The anatomy of a DQG certificate for formic anhydride (C₂H₂O₃), (10e, 9o)

The model geometry is planar C2v, with these bond lengths in Å: C1–O1, C2–O3 1.18; C1–O2, C2–O2 1.36; C1–H1, C2–H2 1.10. Angles: C2–O2–C1 123°, O1–C1–O2 128°, H1–C1–O2 107°. Dihedral: C2–O2–C1–O1 0°. H is the Coulomb Hamiltonian of 10 electrons in the 9 natural orbitals of a ¹A₁ CASSCF/def2-SVP solution, with 14 inner orbitals (8 a₁, 6 b₂) kept full. This finite model is defined by its integrals in double precision, and its lower bounds say nothing about the continuum.

Orbitals (C2v labels; main atomic weights):
1 (b₁): π(C1–O2, C2–O2); O2 2p 79%, C 2p 20%
2 (a₁): σ(C1–O2, C2–O2); O2 2p 61%, C 2p 17%
3 (b₂): σ(C1–O2, C2–O2); O2 2p 62%, C 2p 25%
4 (a₂): π(C1–O1, C2–O3); O1/O3 2p 61%, C 2p 39%
5 (b₁): mixed π; O1/O3 2p 71%, C 2p 20%
6 (a₂): π*(C1–O1, C2–O3); C 2p 60%, O1/O3 2p 38%
7 (b₁): π*(C–O); C 2p 58%, O1/O3 2p 26%
8 (a₁): σ*(C1–O2, C2–O2); C 2p 31%, C 2s 19%, O2 2s 16%, non-valence 17%
9 (b₂): σ*(C1–O2, C2–O2); C 2p 34%, O2 2p 31%

The determinant Φ with occupations |222220000⟩ lies at −301.2456 hartree. E is H's lowest singlet eigenvalue, in millihartree (mEh) from there, and −E will be called the correlation energy. Which spin and symmetry blocks of the D, Q and G conditions carry the lower bound, and which squares hold its slack?

Energy bounds are rounded outwards (lower ones down, upper ones up). The gaps and percentages that follow come from the printed numbers, except the channels' shares in Φ and Ψ, which are rounded to add up to 100%.

⟨H⟩ is linear in the one- and two-electron density matrices (the moments), so its minimum under conditions that every state obeys is a lower bound, here certified in interval arithmetic. The minimizing moments are called the optimum. With annihilators a, occupations n = a†a and their total N, ⟨B†B⟩ ≥ 0 for any linear combination B of monomials aa (D), a†a† (Q) or a†a (G). For aaa (T1) or a†aa (T2), the three-electron terms cancel in ⟨B†B + BB†⟩ ≥ 0. T2′ is ⟨B†B + CC†⟩ ≥ 0, where C is of type a†aa and B adds single annihilators to it. The moments are spin-invariant, and obey the sum rules ⟨X(N − 10)⟩ = ⟨XS_z⟩ = 0 for X = 1 or a†a. So the 10 electrons form 15 singlet and 30 triplet pairs, and the 8 holes 10 and 18. The singlet operators are P(p,q) = (a_p↑a_q↓ + a_q↑a_p↓)/√2, P(p,p) = a_p↑a_p↓ and C(p,q) = (a†_p↑a_q↑ + a†_p↓a_q↓)/√2, and the triplets are represented by R(p,q) = a_p↑a_q↑ and M(p,q) = a†_p↑a_q↓. Each condition thus splits into a singlet and a triplet channel, which are matrices with a row for each operator.

Full CI (1,368 ¹A₁ functions) gives a state Ψ with the leading weights |222220000⟩ 0.918, |222111100⟩ 0.024, |222202000⟩ 0.0091, |222022000⟩ 0.0090, |211220011⟩ 0.0061, |222200200⟩ 0.0051 and occupations 1.985, 1.979, 1.977, 1.947, 1.943, 0.066, 0.059, 0.023, 0.021. Ψ proves E ≤ −131.994 and is numerically exact, so a lower bound's gap to that is its own slack. DQG gives E ≥ −143.94 in 0.5 s, a gap of 11.946 mEh, or 9.1% of the correlation energy.

The multipliers found write H − L = Σ w B†B, with L the bound and w ≥ 0 in mEh, up to the sum rules and the spin average. So in Φ the squares add up to −L = 143.94 mEh. These are the largest, with the leading terms of each normalized B (all such details are uncertified).
block | terms of B that annihilate Φ | its other terms | w | ⟨B†B⟩ in Φ | product
G singlet A₁ | 0.58 C(2,8) + 0.56 C(3,9) − 0.25 C(1,7) + … | 0.21 C(4,4) + 0.18 C(5,5) − 0.16 C(2,2) − 0.14 C(3,3) + 0.10 C(9,3) + … | 1914 | 0.030 | 57.4
G singlet A₁ | 0.51 C(4,6) − 0.46 C(5,7) + 0.35 C(3,9) + … | 0.24 C(3,3) − 0.24 C(5,5) − 0.21 C(4,4) + 0.15 C(2,2) + 0.10 C(6,4) + … | 521 | 0.018 | 9.38
G triplet A₁ | 0.68 M(3,9) + 0.66 M(2,8) − 0.27 M(1,7) + … | −0.07 M(8,2) − 0.07 M(9,3) + 0.04 M(7,1) − 0.02 M(6,4) + … | 775 | 0.012 | 9.30
Q singlet A₁ | 0.56 P†(5,5) + 0.51 P†(4,4) − 0.47 P†(4,6) + … | 0.11 P†(6,6) + 0.08 P†(7,7) | 442 | 0.018 | 7.96
That is 58% of the sum.

In Ψ they add up to the gap, and the bound would be exact if every B annihilated Ψ. These are the largest there.
block | terms of B that annihilate Φ | its other terms | w | ⟨B†B⟩ in Ψ | product
G singlet B₂ | 0.55 C(3,8) + 0.45 C(2,9) + 0.35 C(8,9) + … | −0.04 C(6,1) + 0.03 C(7,4) + 0.03 C(8,3) + 0.01 C(9,2) | 1078 | 0.0012 | 1.29
G singlet A₁ | 0.58 C(2,8) + 0.56 C(3,9) − 0.25 C(1,7) + … | 0.21 C(4,4) + 0.18 C(5,5) − 0.16 C(2,2) − 0.14 C(3,3) + 0.10 C(9,3) + … | 1914 | 0.00048 | 0.919
G singlet B₂ | 0.42 C(2,3) − 0.39 C(9,8) + 0.34 C(1,6) + … | −0.02 C(8,3) − 0.02 C(7,4) + 0.01 C(6,5) | 256 | 0.0027 | 0.691
G singlet A₁ | 0.51 C(4,6) − 0.46 C(5,7) + 0.35 C(3,9) + … | 0.24 C(3,3) − 0.24 C(5,5) − 0.21 C(4,4) + 0.15 C(2,2) + 0.10 C(6,4) + … | 521 | 0.0012 | 0.625
That is 30% of the sum.

Each channel's share of those two sums, over all its squares before rounding, and the bound without it:
channel | rows | in Φ | in Ψ | E ≥ without it | factor on the gap
D singlet | 45 | 9% | 6% | −147.60 | ×1.31
D triplet | 36 | < 1% | < 1% | −143.94 | ×1.00
Q singlet | 45 | 16% | 7% | −153.4 | ×1.79
Q triplet | 36 | < 1% | 12% | −148.42 | ×1.38
G singlet | 81 | 60% | 60% | −818 | ×57.4
G triplet | 81 | 15% | 15% | −156.3 | ×2.03

Without the G singlet, the optimum violates G, for example on orbitals 6 [π*(C1–O1, C2–O3)], 7 [π*(C–O)] and 8, 9 [σ*(C1–O2, C2–O2)]. Take B₁ = a†₆↑a₉↑ and B₂ = a†₇↑a₈↑.
rounded mean of | Ψ | optimum
B₁†B₁ = (1−n₆↑)n₉↑ = n₉↑ − n₆↑n₉↑ | 0.010 | 0.053
B₂†B₂ = (1−n₇↑)n₈↑ = n₈↑ − n₇↑n₈↑ | 0.010 | 0.046
B₁†B₂ = a†₉↑a₆↑a†₇↑a₈↑ = −a†₇↑a†₉↑a₈↑a₆↑ | 0.000 | 0.104
In the last column the cross term's size exceeds the Cauchy–Schwarz limit √(0.053×0.046) = 0.049. For B = B₁ − B₂, ⟨B†B⟩ = 0.053 + 0.046 − 2×0.104 = −0.109, against 0.020 in Ψ.

Without the G triplet, the optimum violates G, for example on orbitals 2 [σ(C1–O2, C2–O2)] and 8 [σ*(C1–O2, C2–O2)]. Take B₁ = a†₂↑a₂↓ and B₂ = a†₈↑a₈↓.
rounded mean of | Ψ | optimum
B₁†B₁ = (1−n₂↑)n₂↓ = n₂↓ − n₂↑n₂↓ | 0.0058 | 0.0026
B₂†B₂ = (1−n₈↑)n₈↓ = n₈↓ − n₈↑n₈↓ | 0.0061 | 0.0015
B₁†B₂ = a†₂↓a₂↑a†₈↑a₈↓ = a†₂↓a†₈↑a₈↓a₂↑ | −0.0041 | −0.0051
In the last column the cross term's size exceeds the Cauchy–Schwarz limit √(0.0026×0.0015) = 0.0020. For B = B₁ + B₂, ⟨B†B⟩ = 0.0026 + 0.0015 − 2×0.0051 = −0.0061, against 0.0037 in Ψ.

Without the Q singlet, the optimum violates Q, for example on orbitals 1 [π(C1–O2, C2–O2)] and 7 [π*(C–O)]. Take B₁ = a†₇↑a†₇↓ and B₂ = a†₁↑a†₁↓.
rounded mean of | Ψ | optimum
B₁†B₁ = (1−n₇↑)(1−n₇↓) = 1 − n₇↑ − n₇↓ + n₇↑n₇↓ | 0.953 | 0.951
B₂†B₂ = (1−n₁↑)(1−n₁↓) = 1 − n₁↑ − n₁↓ + n₁↑n₁↓ | 0.002 | −0.002
B₁†B₂ = a₇↓a₇↑a†₁↑a†₁↓ = a†₁↑a†₁↓a₇↓a₇↑ | −0.039 | −0.081
The last column's −0.002 for B₂ is already impossible, and the cross term makes it worse. For B = B₁ + 7B₂, ⟨B†B⟩ = 0.951 − 49×0.002 − 14×0.081 = −0.281, against 0.505 in Ψ.

Without the Q triplet, the optimum violates Q, for example on orbitals 2, 3 [σ(C1–O2, C2–O2)], 4 [π(C1–O1, C2–O3)] and 5 [mixed π]. Take B₁ = a†₂↑a†₃↑ and B₂ = a†₄↑a†₅↑.
rounded mean of | Ψ | optimum
B₁†B₁ = (1−n₂↑)(1−n₃↑) = 1 − n₂↑ − n₃↑ + n₂↑n₃↑ | 0.0007 | 0.0021
B₂†B₂ = (1−n₄↑)(1−n₅↑) = 1 − n₄↑ − n₅↑ + n₄↑n₅↑ | 0.0007 | 0.0004
B₁†B₂ = a₃↑a₂↑a†₄↑a†₅↑ = a†₄↑a†₅↑a₃↑a₂↑ | 0.0000 | −0.0053
In the last column the cross term's size exceeds the Cauchy–Schwarz limit √(0.0021×0.0004) = 0.0009. For B = B₁ + B₂, ⟨B†B⟩ = 0.0021 + 0.0004 − 2×0.0053 = −0.0081, against 0.0014 in Ψ.

Without the D singlet, the optimum violates D, for example on orbitals 5 [mixed π], 6 [π*(C1–O1, C2–O3)] and 7 [π*(C–O)]. Take B₁ = a₅↓a₅↑, B₂ = a₆↓a₆↑ and B₃ = a₇↓a₇↑.
rounded mean of | Ψ | optimum
B₁†B₁ = n₅↑n₅↓ | 0.958 | 0.958
B₂†B₂ = n₆↑n₆↓ | 0.020 | 0.023
B₃†B₃ = n₇↑n₇↓ | 0.012 | 0.005
B₁†B₂ = a†₅↑a†₅↓a₆↓a₆↑ | −0.096 | −0.111
B₁†B₃ = a†₅↑a†₅↓a₇↓a₇↑ | −0.072 | −0.079
B₂†B₃ = a†₆↑a†₆↓a₇↓a₇↑ | 0.013 | −0.005
For B = B₁ + 3B₂ + 5B₃, the last column gives ⟨B†B⟩ = 0.958 + 9×0.023 + 25×0.005 − 6×0.111 − 10×0.079 − 30×0.005 = −0.316, against 0.532 in Ψ.

Dropping a single symmetry block of G gives these lower bounds, and factors on the gap.
symmetry | rows | singlet | triplet
A₁ | 21 | −558 (×35.7) | −154.4 (×1.88)
A₂ | 20 | −146.47 (×1.21) | −143.97 (×1.00)
B₁ | 20 | −147.70 (×1.31) | −144.07 (×1.01)
B₂ | 20 | −239.2 (×8.97) | −147.13 (×1.27)

Adding three-index channels to DQG, one at a time:
added | rows | E ≥ | gap closed | seconds
T1 doublet | 240 | −136.92 | 59% | 1.3
T1 quartet | 84 | −142.13 | 15% | 0.7
T2′ doublet | 738 | −132.474 | 96% | 6.2
T2′ quartet | 324 | −137.37 | 55% | 1.3
all four | 1386 | −132.375 | 97% | 8.9